Weighted clusters for the spin-1/2 Heisenberg model on the staggered dimer cubic lattice, J = (0.5, 1, 0.4)

Spins 1/2 sit on the infinite staggered dimer cubic lattice. Its 3D cell has two sites (A1, A2), and A2(−1,1,1) is A2 shifted by (−1,1,1) cells. Each cell's six bonds form three symmetry classes:
class 1, J₁ = 0.5: A1–A2 (making dimers)
class 2, J₂ = 1: A1–A2(−1,1,1) (making dimers)
class 3, J₃ = 0.4: A1–A2(−1,0,0), A1–A2(0,0,1), A1–A2(−1,1,0), A1–A2(0,1,1) (making sheets)
H = Σ J Sᵢ·Sⱼ counts each bond once, with ħ = 1. Bound the ground-state energy per site, e.

Bounds are rounded outwards (lower ones down, upper ones up). Unless stated otherwise, gaps and percentages come from the printed numbers.

Let c₁, c₂, c₃ be the means of ⟨S·S⟩ over each class. Then e = 0.25 c₁ + 0.5 c₂ + 0.8 c₃. Adding angular momenta shows c₁ + c₂ + c₃ ≥ −5/4 on a three-arm star (A1, A2, A2(−1,0,0), A2(−1,1,1)), c₂ + 2c₃ ≥ −5/4 on a three-arm star (A1, A2(−1,0,0), A2(0,0,1), A2(−1,1,1)) and c₁ + c₂ + 2c₃ ≥ −3/2 on a four-arm star (A1, A2, A2(−1,0,0), A2(0,0,1), A2(−1,1,1)). Multiplying by 0.2, 0.25 and 0.05 and summing gives e ≥ −0.6375.

Any state bounds e from above. These repeat a unit along the given cell vectors, perhaps with commuting or disjoint gates on top, so that interval arithmetic can evaluate them on the infinite lattice.
optimized unit | repeated by | e ≤
two unentangled spins | (1,0,0) (0,1,0) (0,0,1) | −0.3875 + 10⁻⁶
two spins with 6 commuting gates exp(−iθSᶻSᶻ), one a bond, in local axes | (1,0,0) (0,1,0) (0,0,1) | −0.4775
one 16-site cluster | (2,0,0) (1,−2,0) (0,1,2) | −0.4627
one 16-site cluster joined by four 4-site gates | (2,0,0) (1,−2,0) (0,1,2) | −0.4758

For Anderson's cluster bound, spread one cell's total couplings, 0.5 for c₁, 1 for c₂ and 1.6 for c₃, over the matching terms in a cluster, to make an operator W. Averaged over its symmetry copies, ⟨W⟩ = 2e in the ground state, so e ≥ λ/2 for its lowest eigenvalue λ. The weights can be tuned, and other terms added with weights that cancel over equivalent places, since neither changes that average. These are six of 50 clusters tried with tuned weights, each the best trade-off of bound and simplicity in its size range, except V, picked as a weaker contrast:
I, a class-3 bond with four of its ten neighbours: A1, A2(−1,0,0), A1(−1,0,0), A2(−1,1,1), A1(0,−1,0), A1(−1,0,−1)
II, A1 with its six neighbours and one further site: A1, A2(−1,1,1), A2, A1(−1,1,1), A2(−1,0,0), A2(0,0,1), A2(−1,1,0), A2(0,1,1)
III, A1 with its six neighbours and three further sites: A1, A2(−1,1,1), A2, A1(−1,1,1), A1(1,−1,−1), A2(−2,2,2), A2(−1,0,0), A2(0,0,1), A2(−1,1,0), A2(0,1,1)
IV, a class-1 bond with its ten neighbours: A1, A2, A1(1,−1,−1), A2(−1,1,1), A1(1,0,0), A1(0,0,−1), A2(−1,0,0), A2(0,0,1), A1(1,−1,0), A1(0,−1,−1), A2(−1,1,0), A2(0,1,1)
V, a class-2 bond with its ten neighbours: A1, A2(−1,1,1), A2, A1(−1,1,1), A1(−1,0,0), A1(0,0,1), A2(−1,0,0), A2(0,0,1), A1(−1,1,0), A1(0,1,1), A2(−1,1,0), A2(0,1,1)
VI, A1 with its six neighbours and nine further sites: A1, A2(−1,1,1), A2, A1(1,−1,−1), A2(−1,0,0), A2(0,0,1), A2(−1,1,0), A2(0,1,1), A1(−1,0,0), A1(0,0,1), A1(−1,1,0), A1(0,1,1), A1(1,0,0), A1(0,0,−1), A1(1,−1,0), A1(0,−1,−1)

The table has certified lower bounds on e, with the number of free weights in brackets. The gap is from a row's best bound to the best trial state's energy, relative to that energy's magnitude, 0.4775.
cluster | sites | bonds by class | equal weights | tuned weights | added pair terms | added four-site terms | gap | seconds
I | 6 | 1+1+4 | −0.6901 | −0.6834 (2) | −0.6806 (4) | −0.6804 (5) | 42% | <0.1
II | 8 | 2+1+4 | −0.5570 | −0.5461 (1) | −0.5424 (3) | none free | 14% | 0.2
III | 10 | 2+3+4 | −0.6142 | −0.5414 (3) | −0.5384 (9) | −0.5384 (27) | 13% | 0.4
IV | 12 | 1+6+8 | −0.5756 | −0.5369 (1) | −0.5368 (2) | none free | 12% | 0.4
V | 12 | 6+1+8 | −0.5847 | −0.5455 (1) | −0.5419 (2) | none free | 13% | 0.5
VI | 16 | 5+6+12 | −0.5594 | −0.5257 (5) | −0.5185 (16) | not run | 8.6% | 18
On VI, tuned weights close 41% of the gap from −0.5594 and added pair terms 8.8%. The 10 sites of III beat the 12 of V by 0.0035.

Number the sites of VI from 1 to 16. Each row's terms share its weight evenly.
for | terms | equal weight | mean in a ground state of that W | tuned weight
c₁ | 1–3 | 0.1 | −0.258 | 0.41
c₁ | 5–9, 6–10, 7–11, 8–12 | 0.4 | −0.335 | 0.09
c₂ | 1–2 | 1/6 | −0.307 | 0.53
c₂ | 3–4 | 1/6 | −0.425 | 0.23
c₂ | 5–16, 6–15, 7–14, 8–13 | 2/3 | −0.535 | 0.24
c₃ | 1–5, 1–6, 1–7, 1–8 | 8/15 | −0.281 | 0.93
c₃ | 2–9, 2–10, 2–11, 2–12 | 8/15 | −0.343 | 0.24
c₃ | 3–13, 3–14, 3–15, 3–16 | 8/15 | −0.277 | 0.43
Equal weights let c₂ be −0.535 on 5–16 but −0.307 on the equivalent 1–2. Tuning gives these two terms the weights 0.060 and 0.53, and both means become −0.458 in a mixture of the tuned W's lowest states. For total Sᶻ = 0, 1, 2, 3, 4, W's lowest levels are −1.0513, −1.0513, −1.0513, −0.9921, −0.9141, and no other sector goes below the least of them. With these rounded weights, interval Cholesky factorization proves W ≥ −1.0514, so e ≥ −0.5257.

That optimum still tells apart operators that the lattice makes equivalent. Added terms equalize the sets (a), (b) and (c) in turn, each the best of up to four tried, using eight of the eleven further free weights.
set | added terms | mean just before its turn | weight
(a) | S·S on 1–9, 1–10, 1–11, 1–12 | 0.197 | −0.553
(a) | S·S on 1–13, 1–14, 1–15, 1–16 | 0.207 | −0.212
(a) | S·S on 2–5, 2–6, 2–7, 2–8 | 0.219 | 0.429
(a) | S·S on 3–5, 3–6, 3–7, 3–8 | 0.217 | 0.207
(a) | S·S on 4–13, 4–14, 4–15, 4–16 | 0.227 | 0.129
(b) | S·S on 1–4 | 0.217 | −0.122
(b) | S·S on 2–3 | 0.217 | −0.14
(b) | S·S on 9–16, 10–15, 11–14, 12–13 | 0.232 | 0.262
(c) | S·S on 5–6, 5–7, 6–8, 7–8 | 0.216 | 0.034
(c) | S·S on 9–10, 9–11, 10–12, 11–12 | 0.246 | 0.065
(c) | S·S on 13–14, 13–15, 14–16, 15–16 | 0.218 | −0.099
The eight earlier weights are now 0.415, 0.085, 0.657, 0.172, 0.171, 1.11, 0.115, 0.375. With this rounding, W ≥ −1.0382, so e ≥ −0.5191, a gain of 0.0066. With unrounded weights, the three steps bring 66.4%, 24.2% and 9.4% of the gain. The table's −0.5185 comes from a separate certificate, with all 16 free weights tuned to seven decimals.

The best lower bound is the table's entry for VI with added pair terms, whose certificate isn't printed. So −0.5185 ≤ e ≤ −0.4775, which is 0.0900 to 0.1310 below the unentangled state's −0.3875. Quantum Monte Carlo on 1024 sites at temperature 1/40 gives an uncertified −0.4882 ± 0.0001, 74% of the way from the lower bound to the upper.
uncertified mean | optimum of cluster VI | best trial state | difference × coefficient in e
c₁ | −0.2982 | −0.2621 | 0.0090
c₂ | −0.4571 | −0.4333 | 0.0119
c₃ | −0.2692 | −0.2443 | 0.0199
The last column adds up to 0.0408, which differs from cluster VI's gap of 0.0410 owing to rounding.

Retuning cluster IV, without added terms, at other values of J₃ gives these bounds, beside its uncertified means:
J₃ | e ≥ | c₁ | c₂ | c₃
−0.2 | −0.4352 | −0.30 | −0.60 | 0.14
0 | −0.4041 | −0.25 | −0.68 | 0.00
0.2 | −0.4411 | −0.30 | −0.58 | −0.18
0.6 | −0.6580 | −0.29 | −0.40 | −0.32
0.8 | −0.7898 | −0.27 | −0.37 | −0.34
1.2 | −1.0670 | −0.24 | −0.32 | −0.35
Used as a trial state at another J₃, the original ground state has energy e + (2c₃)(J₃ − 0.4), which can't be below that row's bound. Since e ≤ −0.4775, J₃ = 1.2 gives c₃ ≥ (−1.0670 + 0.4775)/1.6 ≥ −0.369 and J₃ = 0 gives c₃ ≤ (−0.4041 + 0.4775)/(−0.8) ≤ −0.091.